Raising a lower bound for paired electrons, a few operators at a time: two N–H σ bonds and one N–O σ bond of hydroxylamine with the three bonds at N each 24° out of plane

Hydroxylamine (H₃NO, SMILES NO), with the three bonds at N each 24° out of plane. Bond lengths in Å: N–O 1.43; N–H3, N–H4 1.02. We keep 6 electrons in 6 localized RHF/6-31G* orbitals, and freeze the other 12. Filled in the mean field: 1 = σ(N–O), 2 = σ(N–H3), 3 = σ(N–H4). Empty: 4 = σ*(N–O), 5 = σ*(N–H3), 6 = σ*(N–H4).

We keep only the states in which every orbital is empty or holds a pair (seniority zero), so that each orbital is a pseudospin. Let b_p remove the pair from orbital p, and n_p = b_p†b_p. Operators on different orbitals commute, b_p b_p = 0 and b_p b_p† = 1 − n_p. Then H = Σ ε_p n_p + Σ_(p<q) [V_pq n_p n_q + K_pq (b_p†b_q + b_q†b_p)], where ε is the energy of a pair, V the repulsion of two pairs and K the exchange integral. It is defined by these rounded values, in millihartree, and any others are zero.
ε1 = −5988, ε2 = −6083, ε3 = −6083, ε4 = −4598, ε5 = −3994, ε6 = −3994
V12 = 1758, V13 = 1758, V14 = 2384, V15 = 1650, V16 = 1650, V23 = 1899, V24 = 1909, V25 = 2382, V26 = 1788, V34 = 1909, V35 = 1788, V36 = 2382, V45 = 1796, V46 = 1796, V56 = 1688
K12 = 18, K13 = 18, K14 = 202, K15 = 14, K16 = 14, K23 = 23, K24 = 28, K25 = 171, K26 = 21, K34 = 28, K35 = 21, K36 = 171, K45 = 22, K46 = 22, K56 = 19

E₀ is the lowest energy of this H for 3 pairs. Leaving out states can only raise the energy, so a lower bound for this H is not one for the whole active space. ⟨H⟩ is linear in the moments, the expectation values of normal-ordered products. As H is real, we can take the state to be real, so that a product and its adjoint have the same moment. Minimizing ⟨H⟩ over all values of the moments that meet a chosen set of necessary conditions is a semidefinite program, and gives a lower bound (the moment or sum-of-squares hierarchy, or bootstrap).

The conditions that we impose are:
- Products of occupations have the moments of some probability distribution over determinants with 3 pairs. Any other moment has the box bounds ±0.5.
- The square O†O has ⟨O†O⟩ ≥ 0 for every real combination O of the operators in a chosen basis, so that their moment matrix ⟨A†B⟩ is positive semidefinite. The basis can hold products of b, b† and n on up to two orbitals. The matrix has a block for each change in the number of pairs: b (with nb), b† (with nb†), b†b (with 1, n and nn), bb and b†b†. A moment enters the program when it first appears in H or in a condition, so a larger basis can bring new unknowns. So we test a candidate on the known part of its matrix, leaving out the operators whose products with it are new moments.

This H is small enough to diagonalize, so we do that first. To make a trial state, we take the main kets of the exact lowest state, and optimize and round their amplitudes. This trial state, which we don't normalize, gives an upper bound. Its kets list the orbitals that hold a pair.
ψ = 100|1 2 3⟩ − 12|2 3 4⟩ − 9|1 3 5⟩ − 9|1 2 6⟩ − |1 2 4⟩ − |1 3 4⟩ + |3 4 5⟩ + |2 4 6⟩ + |1 5 6⟩
Its energy is U ≈ −12794.271, and its correlation energy, counted from its first ket, is 55. The orbitals hold 1.97, 1.98, 1.98, 0.03, 0.02 and 0.02 electrons. By the gap we mean U minus the lower bound, and by a gain or loss a rise or fall of the lower bound. We also use E₀ to judge our progress and decide when to stop.

We start with these operators in the basis:
Block b: b1, b2, b3, b4, b5, b6
The bound is then −12840.9.

At each step we look for single operators or small groups that would rule out the current minimizer, and shortlist them, mainly by cheap estimates that use ψ. We try each candidate by solving again, and keep the one that raises the bound most per operator. Those that we show or work through are picked afterwards: the winner, and a sample that favours large gains and violations. Choices are made before rounding, and ties or very near ties are broken arbitrarily. Gains, losses and computed bounds follow from the rounded gaps, so a very small gain or loss shows as zero. Moments, matrix entries, weights and other diagnostics are each rounded from unrounded values, so they can disagree in the last digits, or show as zero when small. Numbers are computed in floating point unless they are called proved. Proved bounds are rounded outwards, and the windows between them come from the printed numbers, as do percentages. By the minimizer we mean the optimal moments, taken near their analytic centre if they aren't unique.

The dual solution is a certificate: it writes ⟨H⟩ as the bound plus nonnegative terms, such as weighted squares. A term's slack is its value in ψ, so the slacks add up to the gap and show where the bound, or ψ, falls short. In a tight certificate, an operator's square can therefore have a large weight only if the operator nearly annihilates ψ. A certificate's split into squares isn't unique, so squares that we quote in different places can come from different splits. In tables, O combines the new operators, and perhaps some already in the basis, so that its square has a negative average at the minimizer.

Step 1. The gap is 46.6. We try 17 candidates, and show 9.
Terms with most slack, taking at most one from each block: the square of b2 + b3 + 0.97 b1 + 0.69 b5 + … with weight 16 has 41.
The off-diagonal moments that lower the minimizer's energy most, relative to ψ, are ⟨b2†b3⟩ = −0.5 (0.00 in ψ; coefficient 46 in ⟨H⟩, counting every term with this moment), ⟨b1†b2⟩ = −0.49 (0.00 in ψ; coefficient 36 in ⟨H⟩) and ⟨b1†b3⟩ = −0.49 (0.00 in ψ; coefficient 36 in ⟨H⟩).
add | O | ⟨O†O⟩ | in ψ | gain
1, b2†b3, n3 | b2†b3 − 0.6 n3 + 0.8 | −0.75 | 0.053 | 18.3
n1b3 | b3 − 0.9 n1b3 + 0.4 b1 | −0.22 | 0.18 | 10.8
n2b3 | b3 − 0.9 n2b3 + 0.5 b2 | −0.24 | 0.27 | 15.8
n3b1 | b1 − 0.9 n3b1 + 0.4 b3 | −0.22 | 0.18 | 11.3
n3b2 | b2 − 0.9 n3b2 + 0.5 b3 | −0.24 | 0.27 | 15.8
b1†, b2†, b3† | b1† + b2† + b3† | −3.0 | 0.04 | 45.3
b2†, n2b3† | b2† + n2b3† | −1.0 | 0.02 | 18.3
b3†, n3b2† | b3† + n3b2† | −1.0 | 0.02 | 18.3
n2b3†, n3b2† | n2b3† + n3b2† | −1.0 | 0.02 | 18.3
We keep n2b3. To see why n2b3 and b3 go together, note that n2b3|1 2 3⟩ = b3|1 2 3⟩. So this ket of ψ is annihilated by n2b3 − b3. Its square averages to 0.008 in ψ, against 1.0 for n2b3 alone. The new certificate has n2b3 in the square of b3 − 0.96 n2b3 + 0.12 b2 + 0.08 b1, with weight 161.

Step 2. The gap is 30.8. We try 15 candidates, and show 8.
Terms with most slack: 25(0.5 + ⟨n2b1†b3⟩) has 12; 24(0.5 + ⟨b1†b2⟩) has 12.
(a) The minimizer has ⟨n2b1†b3⟩ = −0.5 (0.00 in ψ; coefficient 0 in ⟨H⟩), ⟨n1⟩ = 0.99, ⟨n1n3⟩ = 0.99 and ⟨n2n3⟩ = 0.98. For O = b1 − 0.9 n3b1 + 0.5 n2b3,
⟨O†O⟩ = ⟨n1⟩ + 0.81⟨n1n3⟩ + 0.25⟨n2n3⟩ − 1.8⟨n1n3⟩ + ⟨n2b1†b3⟩ = 0.99 + 0.80 + 0.25 − 1.78 − 0.50 = −0.24, against 0.26 in ψ.
Adding n3b1 would bring in 4 new moments. It gains 10.9.
(b) The minimizer has ⟨n2⟩ = 0.99 and ⟨n1n2⟩ = 0.99. For O = b1†b2 + b3†b2,
⟨O†O⟩ = [⟨n2⟩ − ⟨n1n2⟩] + [⟨n2⟩ − ⟨n2n3⟩] + 2⟨n2b1†b3⟩ = 0.00 + 0.01 − 1.00 = −0.99, against 0.02 in ψ.
Adding b1†b2 and b3†b2 would constrain ⟨n2b1†b3⟩, whose box-bound term has slack 12.3. They gain 13.0.
(c) The minimizer has ⟨b1†b2⟩ = −0.5 (0.00 in ψ; coefficient 36 in ⟨H⟩) and ⟨b2†b3⟩ = −0.08. For O = n2b1† + 0.7 b2† + 0.7 n2b3†,
⟨O†O⟩ = [⟨n2⟩ − ⟨n1n2⟩] + 0.49[1 − ⟨n2⟩] + 0.49[⟨n2⟩ − ⟨n2n3⟩] + 1.4⟨b1†b2⟩ + 1.4⟨n2b1†b3⟩ + 0.98⟨b2†b3⟩ = 0.00 + 0.00 + 0.00 − 0.70 − 0.70 − 0.08 = −1.48, against 0.03 in ψ.
Adding b2†, n2b1† and n2b3† would constrain ⟨n2b1†b3⟩ and ⟨b1†b2⟩, whose box-bound terms have slack 12.3 + 12.0 = 24.3. They gain 26.9.
Gains from other candidates: the constant, b1†b2 and b3†b2 → 22.8; n1b3 → 10.2; n2b1 → 10.4; b1†, b2† and n2b3† → 26.9; n2b1† and n1b3† → 13.1.
We keep n3b1. Note that n3b1|1 2 3⟩ = b1|1 2 3⟩. So this ket of ψ is annihilated by n3b1 − b1. Its square averages to 0.008 in ψ, against 1.0 for n3b1 alone. The new certificate has n3b1 in the square of b1 − n3b1 + 0.07 n2b3 + 0.03 b3 + …, with weight 139.

Step 3. The gap is 19.87. We try 21 candidates, and show 8.
Terms with most slack: 24(0.5 + ⟨b1†b2⟩) has 12; the square of b3 − 0.89 n2b3 + 0.79 b5 + 0.75 b6 + … with weight 167 has 4.5.
(a) The minimizer has ⟨b1†b2⟩ = −0.5 (0.00 in ψ; coefficient 36 in ⟨H⟩), ⟨n1⟩ = 0.99 and ⟨n1n2⟩ = 0.99. For O = b1† + n1b2†,
⟨O†O⟩ = [1 − ⟨n1⟩] + [⟨n1⟩ − ⟨n1n2⟩] + 2⟨b1†b2⟩ = 0.01 + 0.00 − 1.00 = −0.99, against 0.02 in ψ.
Adding b1† and n1b2† would constrain ⟨b1†b2⟩, whose box-bound term has slack 12.0. They gain 12.66.
(b) The minimizer has ⟨n2⟩ = 0.99. For O = b1 − 0.9 n2b1 + 0.5 b2,
⟨O†O⟩ = ⟨n1⟩ + 0.81⟨n1n2⟩ + 0.25⟨n2⟩ − 1.8⟨n1n2⟩ + ⟨b1†b2⟩ = 0.99 + 0.80 + 0.25 − 1.78 − 0.50 = −0.24, against 0.27 in ψ.
Adding n2b1 would bring in the new moments ⟨n2b1†b4⟩, ⟨n2b1†b5⟩ and ⟨n2b1†b6⟩. It gains 11.71.
Gains from other candidates: b2†b1, n2 and n1n2 → 12.66; n1b2 → 9.86; b1† and b2† → 12.61; n1b2† and n2b1† → 12.66; n1b2†, n2b1† and n3b2† → 12.67; n1b2† and n3b1† → 11.78.
We keep n2b1. Note that n2b1|1 2 3⟩ = b1|1 2 3⟩. So this ket of ψ is annihilated by n2b1 − b1. Its square averages to 0.008 in ψ, against 1.0 for n2b1 alone. The new certificate has n2b1 in the square of b1 + 0.84 b3 − 0.81 n2b3 − 0.73 n2b1 + …, with weight 131.

Step 4. The gap is 8.16. We try 21 candidates, and show 8.
(a) The minimizer has ⟨b2†b3⟩ = −0.09 (0.00 in ψ; coefficient 46 in ⟨H⟩), ⟨n2b1†b3⟩ = −0.09 (0.00 in ψ; coefficient 0 in ⟨H⟩), ⟨b1†b2⟩ = −0.08 (0.00 in ψ; coefficient 36 in ⟨H⟩), ⟨n2⟩ = 0.99, ⟨n3⟩ = 0.99 and ⟨n1n2⟩ = 0.98. For O = b2† + b3† + 0.9 n2b1†,
⟨O†O⟩ = [1 − ⟨n2⟩] + [1 − ⟨n3⟩] + 0.81[⟨n2⟩ − ⟨n1n2⟩] + 2⟨b2†b3⟩ + 1.8⟨b1†b2⟩ + 1.8⟨n2b1†b3⟩ = 0.01 + 0.01 + 0.01 − 0.18 − 0.14 − 0.16 = −0.45, against 0.032 in ψ.
Adding b2†, b3† and n2b1† gains 6.72.
(b) The minimizer has ⟨n2n3⟩ = 0.980. For O = b2 + b3 − n2b3 − n3b2,
⟨O†O⟩ = ⟨n2⟩ + ⟨n3⟩ + 2⟨n2n3⟩ + 2⟨b2†b3⟩ − 4⟨n2n3⟩ = 0.990 + 0.990 + 1.960 − 0.180 − 3.920 = −0.160, against 0.016 in ψ.
Adding n3b2 would bring in the new moments ⟨n3b2†b4⟩, ⟨n3b2†b5⟩ and ⟨n3b2†b6⟩. It gains 1.95.
Gains from other candidates: the constant, b1†b2 and b3†b2 → 2.02; b1†b2 and b3†b2 → 1.51; n1b2 → 0.99; b1†, b2† and b3† → 6.81; b2†, n2b1† and n2b3† → 6.72; n2b3† and n3b2† → 1.95.
We keep b1†, b2† and b3†.

If a square averages to −v at the minimizer, forcing it up to zero should raise the bound by about kv²/2, where k is its stiffness. A new operator often gains more than that, since it allows other squares too. One extra solve gives the stiffness of every square: 1/k = gᵀ(∇²Φ)⁻¹g, where g is the gradient of that average with respect to the independent moments, and Φ = −μ Σ log det is the interior-point solver's barrier, summed over the blocks and scalar inequalities, at the central path's point with μ = gap/200. These estimates can be a poor guide, so we leave them out at steps where box bounds account for much of the gap, and out of a step's table, or its set of worked examples, if that has an estimate far above the gap.

Step 5. The gap is 1.345. We try 31 candidates, and show 7.
Terms with most slack: the square of b2† + b3† + 0.71 b1† with weight 19 has 0.51; the square of b5 + b6 + 0.61 b4 + 0.11 b2 + … with weight 793 has 0.46.
Off the diagonal, the energy is lowered most by ⟨b2†b6⟩ = −0.010 (0.000 in ψ; coefficient 42 in ⟨H⟩), ⟨b3†b5⟩ = −0.010 (0.000 in ψ; coefficient 42 in ⟨H⟩) and ⟨b2†b5⟩ = −0.0904 (−0.0893 in ψ; coefficient 342 in ⟨H⟩).
add | lowest eigenvector of the enlarged matrix | eigenvalue −v | eigenvector's square in ψ | k | kv²/2 | gain
n2b4 | 0.8 n2b4 + 0.5 b4 + 0.08 n2b1 + 0.08 b1 + … | −0.011 | 0.0001 | 860 | 0.052 | 0.028
n3b4 | 0.8 n3b4 + 0.5 b4 + 0.08 n3b1 + 0.08 b1 + … | −0.011 | 0.0002 | 850 | 0.051 | 0.026
b4† | 0.8 b1† + 0.5 b2† + 0.5 b3† + 0.1 b4† | −0.0078 | 0.0034 | 16000 | 0.49 | 0.241
b5† | 0.8 b2† + 0.5 b3† + 0.4 b1† + 0.08 b5† | −0.0054 | 0.0047 | 35000 | 0.51 | 0.204
n2b1†, n2b4† | 0.7 n2b1† + 0.5 b1† + 0.4 b2† + 0.4 b3† + … | −0.018 | 0.0022 | 1000 | 0.16 | 0.266
n2b4† | 0.8 b1† + 0.5 b2† + 0.5 b3† + 0.1 n2b4† | −0.0078 | 0.0035 | 16000 | 0.49 | 0.240
b1b2, b2b4 | b2b4 + 0.1 b1b2 | −0.0066 | 0.00010 | 2200 | 0.048 | 0.027
We keep b4†. Note that b1†|2 3 4⟩ = b4†|1 2 3⟩. These kets have amplitudes −12 and 100 in ψ, so they cancel in b1† + 0.12 b4†. Its square averages to less than 0.00001 in ψ, against 0.014 for b1† alone. The new certificate has b4† in the square of b2† + b3† + 0.73 b1† + 0.11 b4†, with weight 19.

Step 6. The gap is 1.104. We try 20 candidates, and show 10.
Slack in each block or other part of the certificate, leaving out any that rounds to zero: determinants 0.15, b 0.64, b† 0.31.
add | eigenvector | −v | in ψ | k | kv²/2 | gain
b4†b1, n2n4, n3n4 | 0.7 n2n4 + 0.7 n3n4 + 0.2 b4†b1 | −0.020 | 0.0002 | 670 | 0.13 | 0.065
n2b4 | 0.8 n2b4 + 0.5 b4 + 0.08 n2b1 + 0.08 b1 + … | −0.011 | 0.0001 | 860 | 0.052 | 0.027
n3b4 | 0.8 n3b4 + 0.5 b4 + 0.08 n3b1 + 0.08 b1 + … | −0.011 | 0.0002 | 860 | 0.052 | 0.025
b5† | 0.8 b2† + 0.5 b3† + 0.1 b1† + 0.08 b5† + … | −0.0058 | 0.0024 | 99000 | 1.7 | 0.322
b6† | 0.8 b3† + 0.5 b2† + 0.1 b1† + 0.08 b6† + … | −0.0058 | 0.0024 | 99000 | 1.7 | 0.322
b6†, n2b3† | 0.6 b2† + 0.6 b3† + 0.6 n2b3† + 0.1 b6† + … | −0.0092 | 0.0029 | 12000 | 0.51 | 0.323
n2b1† | 0.8 n2b1† + 0.5 b1† + 0.2 b4† + … | −0.010 | 0.0001 | 870 | 0.044 | 0.026
n2b1†, n3b1†, n4b1† | 0.6 n2b1† + 0.6 n3b1† + 0.3 b1† + 0.3 n4b1† + … | −0.025 | 0.0002 | 390 | 0.12 | 0.067
n2b6† | 0.8 b3† + 0.5 b2† − 0.08 b1† + 0.08 n2b6† | −0.0055 | 0.0024 | 77000 | 1.2 | 0.221
b1b2, b2b4 | b2b4 + 0.1 b1b2 | −0.0065 | 0.00011 | 2300 | 0.049 | 0.026
We keep b5†. Note that b2†|1 3 5⟩ = b5†|1 2 3⟩. These kets have amplitudes −9 and 100 in ψ, so they cancel in b2† + 0.09 b5†. Its square averages to 0.00010 in ψ, against 0.0081 for b2† alone. The new certificate has b5† in the square of b2† + 0.09 b5† + 0.06 b1† + 0.06 b3† + …, with weight 350, and its cross terms with b5† supply 64 of the coefficient 342 of ⟨b2†b5⟩ in ⟨H⟩.

Step 7. The gap is 0.782. We try 17 candidates, and show 9.
Slack by part: determinants 0.13, b 0.61, b† 0.04.
(a) The minimizer has ⟨b1†b3⟩ = 0.0002 (0.0012 in ψ; coefficient 36 in ⟨H⟩) and ⟨b1†b6⟩ = −0.006 (0.000 in ψ; coefficient 28 in ⟨H⟩). For A = b3†, B = b1†, C = b4† and D = b6†,
⟨A†A⟩ = 1 − ⟨n3⟩ = 0.0083
⟨A†B⟩ = ⟨b1†b3⟩ = 0.0002, ⟨B†B⟩ = 1 − ⟨n1⟩ = 0.0140
⟨A†C⟩ = ⟨b3†b4⟩ = −0.014, ⟨B†C⟩ = ⟨b1†b4⟩ = −0.116, ⟨C†C⟩ = 1 − ⟨n4⟩ = 0.99
⟨A†D⟩ = ⟨b3†b6⟩ = −0.090, ⟨B†D⟩ = ⟨b1†b6⟩ = −0.006, ⟨C†D⟩ = ⟨b4†b6⟩ = 0.00, ⟨D†D⟩ = 1 − ⟨n6⟩ = 0.99
So O = A + 0.9B + 0.1C + 0.1D has ⟨O†O⟩ = −0.0030, against 0.00042 in ψ.
Adding b6† would give the enlarged matrix the lowest eigenvalue −0.0024, whose eigenvector's square has stiffness 120000, which suggests a gain of 0.35. It gains 0.196.
(b) The minimizer has ⟨n2n4⟩ = 0.0070 (0.014 in ψ), ⟨n1n2⟩ = 0.98 and ⟨n2b1†b4⟩ = −0.116. For O = n2b4 + 0.1 n2b1,
⟨O†O⟩ = ⟨n2n4⟩ + 0.01⟨n1n2⟩ + 0.2⟨n2b1†b4⟩ = 0.0070 + 0.0098 − 0.0232 = −0.0064, against 0.00049 in ψ.
Adding n2b4 would bring in the new moments ⟨n2n3b1†b4⟩, ⟨n2b4†b5⟩ and ⟨n2b4†b6⟩, and give eigenvalue −0.011 and stiffness 970, so we expect 0.059. It gains 0.027.
(c) The minimizer has ⟨n3n4⟩ = 0.0070 (0.014 in ψ), ⟨n1n3⟩ = 0.98 and ⟨n3b1†b4⟩ = −0.116. For O = b3b4 + 0.1 b1b3,
⟨O†O⟩ = ⟨n3n4⟩ + 0.01⟨n1n3⟩ + 0.2⟨n3b1†b4⟩ = 0.0070 + 0.0098 − 0.0232 = −0.0064, against 0.00049 in ψ.
Adding b1b3 and b3b4 would give eigenvalue −0.0066 and stiffness 2500, so we expect 0.054. They gain 0.026.
Gains from other candidates: b4†b1, n2n4 and n3n4 → 0.066; n2b5 → 0.115; n3b4 → 0.026; n2b1†, n3b1† and n4b1† → 0.071; n3b1† → 0.028; b1b2 and b2b4 → 0.026.
We keep b6†. The new certificate has b6† in the square of b3† + 0.11 b2† + 0.09 b6† + 0.07 b1† + …, with weight 1843, and its cross terms with b6† supply all of the coefficient 342 of ⟨b3†b6⟩ in ⟨H⟩.

Step 8. The gap is 0.586. We try 19 candidates, and show 10.
(a) The minimizer has ⟨n2b3†b5⟩ = −0.0090 (0.000 in ψ; coefficient 0 in ⟨H⟩), ⟨n2b1†b5⟩ = −0.0068 (0.000 in ψ; coefficient 0 in ⟨H⟩), ⟨n1n2⟩ = 0.98, ⟨n2n3⟩ = 0.98, ⟨n2n5⟩ = 0 and ⟨n2b1†b3⟩ = 0.00. For O = n2b5 + 0.01 n2b1 + 0.01 n2b3,
⟨O†O⟩ = ⟨n2n5⟩ + 0.0001⟨n1n2⟩ + 0.0001⟨n2n3⟩ + 0.02⟨n2b1†b5⟩ + 0.02⟨n2b3†b5⟩ + 0.0002⟨n2b1†b3⟩ = 0.000000 + 0.000098 + 0.000098 − 0.000136 − 0.000180 + 0.000000 = −0.000120, against 0.00020 in ψ.
Adding n2b5 would bring in the new moments ⟨n2n3b1†b5⟩, ⟨n2b4†b5⟩ and ⟨n2b5†b6⟩, and give eigenvalue −0.00021 and stiffness 2500000, so we expect 0.055. It gains 0.056.
(b) The minimizer has ⟨n1n2n3⟩ = 0.984 (0.970 in ψ). For A = n2b1†, B = n3b1†, C = n4b1† and D = b4†,
⟨A†A⟩ = ⟨n2⟩ − ⟨n1n2⟩ = 0.007
⟨A†B⟩ = ⟨n2n3⟩ − ⟨n1n2n3⟩ = 0, ⟨B†B⟩ = ⟨n3⟩ − ⟨n1n3⟩ = 0.007
⟨A†C⟩ = ⟨n2n4⟩ − ⟨n1n2n4⟩ = 0.007, ⟨B†C⟩ = ⟨n3n4⟩ − ⟨n1n3n4⟩ = 0.007, ⟨C†C⟩ = ⟨n4⟩ − ⟨n1n4⟩ = 0.01
⟨A†D⟩ = ⟨n2b1†b4⟩ = −0.116, ⟨B†D⟩ = ⟨n3b1†b4⟩ = −0.116, ⟨C†D⟩ = ⟨b1†b4⟩ = −0.12, ⟨D†D⟩ = 1 − ⟨n4⟩ = 0.99
So O = A + B + 0.5C + 0.3D has ⟨O†O⟩ = −0.056, against 0.0003 in ψ.
Adding n2b1†, n3b1† and n4b1† would bring in 4 new moments, and give eigenvalue −0.026 and stiffness 680, so we expect 0.23. They gain 0.076, and separately they gain 0.030, 0.030 and 0.000.
Gains from other candidates: b1†b2 and b4†b2 → 0.026; b4†b1, n2n4 and n3n4 → 0.066; n2b4 → 0.027; n3b4 → 0.025; n2b1† → 0.030; n3b1† → 0.030; n2b3† → 0.003; b1b2 and b2b4 → 0.026.
We keep n2b5. The new certificate has n2b5 in the square of n2b5 − 0.21 b5 + …, with weight 1183.

With 10 operators added, the bound is −12794.801 and the gap is 0.530. We stop here, because little is left to gain in this way.

Gains from completing one block: b†b → 0.178; b → 0.178; b† → 0.178; bb → 0.080; b†b† → 0.017.
Putting every allowed operator into the basis would leave a gap of 0.352.

To see which of the first 7 choices still matter, we take each out of the final basis in turn:
operators | gain when added | loss if removed now
n2b3 | 15.8 | 0.039
n3b1 | 10.9 | 0.000
n2b1 | 11.71 | 0.021
b1†, b2†, b3† | 6.81 | 7.55
b4† | 0.241 | 0.228
b5† | 0.322 | 0.213
b6† | 0.196 | 0.137

For a proof in whole numbers, we take the conditions that we chose, and leave out operators or split blocks wherever that loses little. We then search for whole numbers near their sum-of-squares certificate for 10⟨H⟩, by lattice reduction and simulated annealing. Each Gram matrix Z below is given by its lower triangle. It is positive semidefinite, since in Gaussian elimination every pivot is positive, and so Σ Z_AB ⟨A†B⟩ ≥ 0.

n2b5: 18878
b4: 0 8421
b6: 0 197 7462
b5: −6360 199 170 6207
b1: −7 999 54 85 131
b3: 0 134 668 101 19 73
b2: −585 111 83 570 19 17 54
n2b1: 73 0 0 −66 −12 0 −6 12
n2b3: 82 0 0 −82 0 −11 −8 0 11
Pivots: 18878, 8421, 7457, 4056, 12, 10, 0.03, 0.06, 0.01

b2†: 12612
b3†: 213 11372
b1†: 161 161 8703
b4†: 169 146 1021 123
b5†: 1140 109 55 21 104
b6†: 127 1042 86 23 20 97
Pivots: 12612, 11368, 8699, 0.07, 0.07, 0.03

Subtract the averages of all these from 10⟨H⟩. For example, these coefficients of 10⟨H⟩ split as follows:
⟨b1†b2⟩: 360 = 38 (b) + 322 (b†)
⟨b1†b4⟩: 4040 = 1998 (b) + 2042 (b†)
⟨b2†b4⟩: 560 = 222 (b) + 338 (b†)
⟨b2†b5⟩: 3420 = 1140 (b) + 2280 (b†)
⟨b3†b4⟩: 560 = 268 (b) + 292 (b†)
⟨b3†b6⟩: 3420 = 1336 (b) + 2084 (b†)
The part of the remainder that has only occupations is −33011 − 51308⟨n1⟩ − 48272⟨n2⟩ − 49531⟨n3⟩ − 54278⟨n4⟩ − 46043⟨n5⟩ − 47305⟨n6⟩ + 17592⟨n1n2⟩ + 17580⟨n1n3⟩ + 23840⟨n1n4⟩ + 16500⟨n1n5⟩ + 16500⟨n1n6⟩ + 19001⟨n2n3⟩ + 19090⟨n2n4⟩ + 17662⟨n2n5⟩ + 17880⟨n2n6⟩ + 19090⟨n3n4⟩ + 17880⟨n3n5⟩ + 23820⟨n3n6⟩ + 17960⟨n4n5⟩ + 17960⟨n4n6⟩ + 16880⟨n5n6⟩.
Its lowest values on determinants are −127949 on n1n2n3, −127936 on n2n4n6, −127933 on n1n3n5, −127933 on n3n4n5, −127924 on n1n2n6 and −127911 on n2n3n4.
Every other moment cancels.
So E₀ ≥ −127949/10. The computed bound was −12794.801, so this shorter proof gives up 0.099.

With the trial state, we have proved −12794.900 ≤ E₀ ≤ −12794.270, a window of 0.630, or 1.1% of ψ's correlation energy. Our earlier diagonalization gave E₀ ≈ −12794.622, so the lower bound is off by 0.278 and the upper by 0.352.